Which solvable potential comes closest to the logarithmic potential for bottom–charm mesons?

In the continuum in three dimensions, H = −0.4∇² + V(r), in GeV and GeV⁻¹, for a reduced mass of 1.25, with V(r) = 0.75 ln r. With n radial nodes, bound the levels (n = 0, ℓ = 0), (n = 0, ℓ = 2), (n = 1, ℓ = 1) and (n = 2, ℓ = 0) by pointwise comparison with solvable potentials. Errors, in brackets, are relative to the kinetic energy.

Bounds are rounded outwards (lower ones down, upper ones up). Errors and the gap come from the printed numbers.

Let U be V plus the centrifugal term. If U − W ≥ c everywhere, min–max puts each level above c plus W's level, and U − W ≤ c puts it below. Each c is proved in interval arithmetic, for rounded parameters. Only some of the forms tried are listed. On each side the last is the best, leaving aside any that barely improves on a simpler one. Errors are measured from the middle of the node count's interval.

For n = 0, ℓ = 0, U = 0.75 ln r, and a validated node count gives 0.5475 < E < 0.5476, with a kinetic energy near 0.375.
- The Coulomb form, W = 0.4[s(s − 1)/r² − b/r], has the level 0.4[−b²/(2n + 2s)²]. With s = 1 and b = 1.93: W = −0.772/r and U − W ≥ 0.7716, tightest at r ≈ 1.0. Adding 0.4[−(1.93/2)²] ≈ −0.3725 gives E ≥ 0.399 (40%).
- The Pöschl–Teller form, W = 0.4[α²s(s − 1)/sinh²(αr) − α²b(b + 1) sech²(αr)], has the level 0.4[−α²(b − s − 2n)²] if b > s + 2n. With α = 0.75, s = 0.87 and b = 1.93: W = −0.0254475/sinh²(0.75r) − 1.2723525 sech²(0.75r) and U − W ≥ 0.7488, tightest at r ≈ 0.41 and 1.8. Adding 0.4[−(0.75·1.06)²] ≈ −0.25281 gives E ≥ 0.495 (14%).
- From below, the search found no gain from moving s away from 1 in the Coulomb form.
- The oscillator form, W = 0.4[s(s − 1)/r² + b²r²], has the level 0.4[b(4n + 2s + 1)]. With s = 1 and b = 0.62: W = 0.15376r² and U − W ≤ −0.0406, tightest at r ≈ 1.6. Adding 0.4[0.62·3] ≈ 0.7440 gives E ≤ 0.704 (42%).
- The trigonometric Rosen–Morse form, W = 0.4[s(s − 1)α²/sin²(αr) − bα cot(αr)], has the level 0.4[−b²/(2n + 2s)² + α²(n + s)²] inside a wall at π/α. With α = 0.65, s = 1.27 and b = 2.21: W = 0.0579501/sin²(0.65r) − 0.5746 cot(0.65r) and U − W ≤ 0.6174, tightest at r ≈ 0.52 and 2.0. Adding 0.4[0.8255² − (2.21/2.54)²] ≈ −0.0302 gives E ≤ 0.588 (11%).
- From above, the search found no gain from moving s away from 1 in the oscillator form.
The gap is 25%. This is how far the two best curves lie from U:
r | 0.34 | 0.73 | 1.3 | 2.2 | 3.2
probability inside r | 2% | 15% | 48% | 86% | 98%
Pöschl–Teller, below | 0.018 | 0.048 | 0.023 | 0.021 | 0.166
trigonometric Rosen–Morse, above | 0.075 | 0.012 | 0.014 | 0.004 | 0.142

For n = 0, ℓ = 2, U = 0.75 ln r + 2.4/r², and a validated node count gives 1.27425 < E < 1.27426, with a kinetic energy near 0.375.
- Coulomb, with s = 3 and b = 5.83: W = 2.4/r² − 2.332/r and U − W ≥ 1.6008, tightest at r ≈ 3.1. Adding 0.4[−(5.83/6)²] ≈ −0.3777 gives E ≥ 1.223 (14%).
- Pöschl–Teller, with α = 0.24, s = 2.55 and b = 6.18: W = 0.0910656/sinh²(0.24r) − 1.022340096 sech²(0.24r) and U − W ≥ 1.57184, tightest at r ≈ 2.1 and 4.3. Adding 0.4[−(0.24·3.63)²] ≈ −0.30360 gives E ≥ 1.2682 (1.6%).
- Oscillator, with s = 3 and b = 0.269: W = 2.4/r² + 0.0289444r² and U − W ≤ 0.5856, tightest at r ≈ 3.6. Adding 0.4[0.269·7] ≈ 0.7532 gives E ≤ 1.339 (17%).
- Trigonometric Rosen–Morse, with α = 0.22, s = 3.67 and b = 6.97: W = 0.189706704/sin²(0.22r) − 0.61336 cot(0.22r) and U − W ≤ 1.37781, tightest at r ≈ 2.2 and 4.4. Adding 0.4[0.8074² − (6.97/7.34)²] ≈ −0.09993 gives E ≤ 1.2779 (0.97%).

For n = 1, ℓ = 1, U = 0.75 ln r + 0.8/r², and a validated node count gives 1.3774 < E < 1.3775, with a kinetic energy near 0.375.
- Coulomb, with s = 2 and b = 5.81: W = 0.8/r² − 2.324/r and U − W ≥ 1.5982, tightest at r ≈ 3.1. Adding 0.4[−(5.81/6)²] ≈ −0.3751 gives E ≥ 1.223 (41%).
- Pöschl–Teller, with α = 0.26, s = 1.64 and b = 6.34: W = 0.028381184/sinh²(0.26r) − 1.258322624 sech²(0.26r) and U − W ≥ 1.553, tightest at r ≈ 1.2 and 5.1. Adding 0.4[−(0.26·2.7)²] ≈ −0.1971 gives E ≥ 1.355 (6.0%).
- Oscillator, with s = 2 and b = 0.208: W = 0.8/r² + 0.0173056r² and U − W ≤ 0.7785, tightest at r ≈ 4.6. Adding 0.4[0.208·9] ≈ 0.7488 gives E ≤ 1.528 (40%).
- Trigonometric Rosen–Morse, with α = 0.25, s = 2.6 and b = 5.59: W = 0.104/sin²(0.25r) − 0.559 cot(0.25r) and U − W ≤ 1.3094, tightest at r ≈ 1.3 and 5.1. Adding 0.4[0.9² − (5.59/7.2)²] ≈ 0.0829 gives E ≤ 1.393 (4.1%).

For n = 2, ℓ = 0, U = 0.75 ln r, and a validated node count gives 1.4814 < E < 1.4815, with a kinetic energy near 0.375.
- Coulomb, with s = 1 and b = 5.82: W = −2.328/r and U − W ≥ 1.5995, tightest at r ≈ 3.1. Adding 0.4[−(5.82/6)²] ≈ −0.3764 gives E ≥ 1.223 (69%).
- Pöschl–Teller, with α = 0.3, s = 0.75 and b = 6.57: W = −0.00675/sinh²(0.3r) − 1.7904564 sech²(0.3r) and U − W ≥ 1.5253, tightest at r ≈ 0.47 and 5.5. Adding 0.4[−(0.3·1.82)²] ≈ −0.1192 gives E ≥ 1.406 (20%).
- Oscillator, with s = 1 and b = 0.17: W = 0.01156r² and U − W ≤ 0.9298, tightest at r ≈ 5.7. Adding 0.4[0.17·11] ≈ 0.7480 gives E ≤ 1.678 (52%).
- Trigonometric Rosen–Morse, with α = 0.25, s = 1.75 and b = 4.75: W = 0.0328125/sin²(0.25r) − 0.475 cot(0.25r) and U − W ≤ 1.3457, tightest at r ≈ 0.79 and 6.3. Adding 0.4[0.9375² − (4.75/7.5)²] ≈ 0.1911 gives E ≤ 1.537 (15%).

By these comparisons, the step from (n = 0, ℓ = 2) up to (n = 1, ℓ = 1) is between 0.077 and 0.125, which proves their order.